Periodic minorants for the fluxonium potential 2φ² − 4 cos φ

A Josephson junction shunted by an inductor, at zero flux, has H = 4n² + V in units of its charging energy, with V = 2φ² − 4 cos φ. Here n = −i d/dφ, and φ runs over the whole line. Bound the two lowest levels, E₀ and E₁.

Bounds, including those on π² and E₁ − E₀, are rounded outwards (lower ones down, upper ones up). Gaps come from the printed numbers.

Replacing the cosine by −4 leaves an oscillator of frequency √32, so E₀ ≥ −1.18 and E₁ ≥ 4.48. To do better, take a whole number M, put z = cos(φ/M), and keep the first J of the positive terms in φ² = M²[2(1 − z) + (1/3)(1 − z)² + (4/45)(1 − z)³ + …], for |φ| ≤ πM. Neumann cuts at ±πM only lower the levels, so in each parity the lesser of the inner level and the least V outside is a lower bound. With M = 2, V > 74.4 outside, as π² > 9.8, and J = 1 gives V ≥ −8z² − 16z + 20 inside. The inner problem's lowest even and odd states ψ have the sign of a factor G, so μₜ = ∫zᵗGψ dφ are moments of a positive measure (Handy and Bessis). Write (H − E)Gh(z) = GR, with primes for d/dz. Then ∫GRψ dφ = 0 is their recursion.
For E₀, with G = 1 and μ₀ = 1:
  R = (z² − 1)h″ + zh′ + (−8z² − 16z + 20 − E)h
  −8μₜ₊₂ − 16μₜ₊₁ + [(t² + 20) − E]μₜ − t(t − 1)μₜ₋₂ = 0
  μ₂ = 2.5 − 0.125E − 2μ₁
  μ₃ = −5 + 0.25E + 6.625μ₁ − 0.125Eμ₁
  μ₄ = (1104 − 76E + E² − 1232μ₁ + 32Eμ₁)/64
At E = −0.4,
  h = z⁴ − z³ + 0.7z² − 0.2z + 0.11
  h′ = 4z³ − 3z² + 1.4z − 0.2
  h″ = 12z² − 6z + 1.4
  R = −8z⁶ − 8z⁵ + 46.8z⁴ − 39z³ + 7.4z² − 0.04z + 0.844
R is positive for −1 < z < 1. As h > 0 too, the local energy E + R/h exceeds E, and E₀ > −0.4 (Barta).
For E₁, with G = sin(φ/4) and μ₀ = 1:
  R = (z² − 1)h″ + (2z + 1)h′ + (−8z² − 16z + 20.25 − E)h
  −8μₜ₊₂ − 16μₜ₊₁ + [0.25(4t² + 4t + 81) − E]μₜ + tμₜ₋₁ − t(t − 1)μₜ₋₂ = 0
  μ₂ = (81 − 4E − 64μ₁)/32
  μ₃ = (−158 + 8E + 217μ₁ − 4Eμ₁)/32
  μ₄ = (18361 − 1256E + 16E² − 20352μ₁ + 512Eμ₁)/1024
At E = 7.07,
  h = z⁶ + 0.7z⁴ + 0.8z³ + 0.75z² + 0.21z + 0.116
  h′ = 6z⁵ + 2.8z³ + 2.4z² + 1.5z + 0.21
  h″ = 30z⁴ + 8.4z² + 4.8z + 1.5
  R = −8z⁸ − 16z⁷ + 49.58z⁶ − 11.6z⁵ − 25.574z⁴ + 9.264z³ + 4.097z² − 1.9682z + 0.23888
R is positive for −1 < z < 1, with minimum 0.010 at z ≈ 0.709. Also h > 0, so E₁ > 7.07.

The table has the best bounds found for other M and J too, each with an exactly checked h. Diagonalization guides the choice of M, E and the highest moment, and the times leave out the lower orders run first. The gap is from E₀'s lower bound to its best upper bound, which is given below, relative to E₁ − E₀ ≈ 7.50.

M | J | highest moment in either parity | E₀ ≥ | E₁ ≥ | gap | seconds
2 | 1 | 12 | −0.160 | 7.17 | 0.0049 | 0.2
2 | 2 | 12 | −0.1264 | 7.356 | 4.3×10⁻⁴ | 0.2
3 | 1 | 16 | −0.140 | 7.292 | 0.0022 | 0.3
3 | 3 | 20 | −0.123234 | 7.38071 | 5.8×10⁻⁶ | 0.4
4 | 4 | 24 | −0.12319110 | 7.3811679 | 6.6×10⁻⁸ | 0.6
5 | 8 | 32 | −0.1231906144 | 7.38117451 | 8.9×10⁻¹⁰ | 2

For M = 3 and J = 3 the potential is −17.6z³ + 10.8z² − 40.8z + 43.6. Moments up to z⁴, z⁸, z¹², z¹⁶ and z²⁰ give E₀ ≥ −3.8, −0.34, −0.1260, −0.123252 and −0.123234.

From above, a Gaussian of variance v, and φ times it, have the energies
  1/v + 2v − 4 exp(−0.5v)
  3/v + 6v − 4(1 − v) exp(−0.5v)

oscillator states of each parity | v | E₀ ≤ | E₁ ≤
1 | 0.5 | −0.1152 | 7.443
4 | 0.5 | −0.1231891 | 7.381196
12 | 0.7 | −0.1231906077 | 7.38117462
45 | 0.3 | −0.1231906073 | 7.38117462

So the best bounds put the transition energy E₁ − E₀ in [7.504365117, 7.504365235].